Classical Heisenberg spins on the compressed body-centred tetragonal lattice, with J₁, J₂ and J₅

The infinite compressed body-centred tetragonal lattice consists of the integer points (x, y, z) with all three coordinates even or all odd, with metric R² = 2x² + 2y² + z². Each site has a classical unit vector S in three dimensions, and H = Σ J Sᵢ·Sⱼ, counting each pair once, with couplings labelled by symmetry class.

class | R² | example | pairs per site
1 | 4 | (0,0,0) to (0,0,2) | 1
2 | 5 | (0,0,0) to (1,1,1) | 4
5 | 13 | (0,0,0) to (1,1,3) | 4

Bound the ground-state energy per site, E₀, for (J₁, J₂, J₅) = (10, −7, −6), (−8, 1, −5), (−5, −5, 3) and (6, 2, 1).

Decimal bounds are rounded outwards (lower ones down, upper ones up). The field that saturates the spins is rounded up, and gaps come from the printed bounds.

The Luttinger–Tisza method relaxes |S| = 1 on every site to ⟨|S|²⟩ = 1 on average. The energy is then a quadratic form in Fourier modes, so E₀ ≥ min λ(k), where λ is Λ = ½ Σ J e^(ik·r), summed over the separations r. Here k·r = ux + vy + wz.
Λ = J₁ cos 2w + 4J₂ cos u cos v cos w + 4J₅ cos u cos v cos 3w

Symmetric points of the zone give:
k₁ = (0°, 0°, 0°): J₁ + 4J₂ + 4J₅
k₂ = (180°, 0°, 0°): J₁ − 4J₂ − 4J₅
k₃ = (90°, 90°, 0°): J₁
k₄ = (90°, 0°, 90°): −J₁
k₅ = (90°, 90°, 90°): −J₁

For (10, −7, −6), in terms of each class's mean C = ⟨Sᵢ·Sⱼ⟩, the energy per site is E = 10C₁ − 28C₂ − 24C₅ ≥ −62. A squared sum of the spins a, b, c, … of a cluster is never negative, and averaging it over the cluster's symmetry images constrains these means. Brackets give the classes of its pairs. Elaborate squares can do better than simple ones, but are listed only where they match the best bound from λ.
On the triangle a (0,0,−2), b (0,0,0), c (1,1,1) [ab in class 1; bc in 2; ac in 5], ⟨|a + b − 2c|²⟩ = 6 + 2C₁ − 4C₂ − 4C₅, so L₁ = 3 + C₁ − 2C₂ − 2C₅ ≥ 0. So E + 42 = 10L₁ + 8(1 − C₂) + 4(1 − C₅) ≥ 0.
In floating point, λ = −42, 62, 10, −10, −10 at the symmetric points. The least found is −42, at k₁.
Collinear spins at azimuth k·r on the site at r, with k = (0°, 0°, 0°), all at polar angle 90° (as whenever none is given), have C = (1, 1, 1) and E = −42. So E₀ = −42. Relative to the size of the upper bound, the gaps were 48% (bonds) and 0 (squares).

For (−8, 1, −5), E = −8C₁ + 4C₂ − 20C₅ ≥ −32.
On the sites of L₁, ⟨|b + c − 2a|²⟩ = 6 − 4C₁ + 2C₂ − 4C₅, so L₂ = 3 − 2C₁ + C₂ − 2C₅ ≥ 0. So E + 24 = 4L₂ + 12(1 − C₅) ≥ 0.
Here λ = −24, 8, −8, 8, 8 at the symmetric points. The least found is −24, at k₁.
Collinear spins with k = (0°, 0°, 0°) have C = (1, 1, 1) and E = −24. So E₀ = −24. The gaps were 33% (bonds) and 0 (squares).

For (−5, −5, 3), E = −5C₁ − 20C₂ + 12C₅ ≥ −37.
On the sites of L₁, L₃ = ⟨|a − b + c|²⟩ = 3 − 2C₁ − 2C₂ + 2C₅ ≥ 0.
On the triangle a (0,0,0), b (1,1,1), c (0,0,2) [ac in 1; ab, bc in 2], L₄ = ⟨|a − b + c|²⟩ = 3 + 2C₁ − 4C₂ ≥ 0.
On the sites of L₁, ⟨|a − b + 2c|²⟩ = 6 − 2C₁ − 4C₂ + 4C₅, so L₅ = 3 − C₁ − 2C₂ + 2C₅ ≥ 0. So E + 24 = 3L₃ + 2L₄ + 3L₅ ≥ 0.
Here λ = −13, 3, −5, 5, 5 at the symmetric points. A numerical search suggests the line k = (0, 0, q). Along it, with t = cos q, λ = 48t³ − 10t² − 56t + 5, which is least at t = 0.6969. The least found is −22.6369, at k = (0°, 0°, 45.8°). A grid of N steps along each reciprocal period misses at most B(2π/N)²/8, where B sums bounds on Λ's second derivatives in those phases. With B = 77, the grids N = 8, 64, 8192 (refined only where needed, in interval arithmetic) have the least λ = −22.6274, −22.6274, −22.63686, and so prove E₀ ≥ −28.6, −22.721, −22.6369.
Coplanar spins with k = (0°, 0°, 45.8°) have C = (−0.027922, 0.697165, −0.736097) and E ≤ −22.6368. So −22.6369 ≤ E₀ ≤ −22.6368. The gaps were 63% (bonds), 6.0% (squares) and 0.00044% (Luttinger–Tisza, all from the grid and rounding). The lower bound used only ⟨|S|²⟩ = 1, so it holds for every mode. The uniform mode has eigenvalue −13, so at magnetization M, E ≥ −22.6369 + 9.6369M², and a field h ≥ 19.28, which adds −hM, saturates the spins.

For (6, 2, 1), E = 6C₁ + 8C₂ + 4C₅ ≥ −18.
On the sites of L₁, ⟨|2a + b + c|²⟩ = 6 + 4C₁ + 2C₂ + 4C₅, so L₆ = 3 + 2C₁ + C₂ + 2C₅ ≥ 0.
On the parallelogram a (1,1,−1), b (0,0,0), c (1,1,1), d (0,0,2) [ac, bd in 1; ab, bc, cd in 2; ad in 5], ⟨|a + b + c + d|²⟩ = 4 + 4C₁ + 6C₂ + 2C₅, so L₇ = 2 + 2C₁ + 3C₂ + C₅ ≥ 0. So E + 7 = (1/2)L₆ + (5/2)L₇ + (1/2)(1 + C₅) ≥ 0.
Here λ = 18, −6, 6, −6, −6 at the symmetric points. A numerical search suggests the line k = (0, 0, q). Along it, with t = cos q, λ = 16t³ + 12t² − 4t − 6, which is least at t = 0.1319. The least found is −6.2821, at k = (0°, 0°, 82.4°). With B = 32, the grids N = 8, 64, 8192 have the least λ = −6, −6.2774, −6.2821, and so prove E₀ ≥ −8.5, −6.316, −6.2822, in 0.2 s.
Coplanar spins with k = (0°, 0°, 82.4°) have C = (−0.96502, 0.13226, −0.38752) and E ≤ −6.2821. So −6.2822 ≤ E₀ ≤ −6.2821. The gaps were 187% (bonds), 11% (squares) and 0.0016% (Luttinger–Tisza, all from the grid and rounding).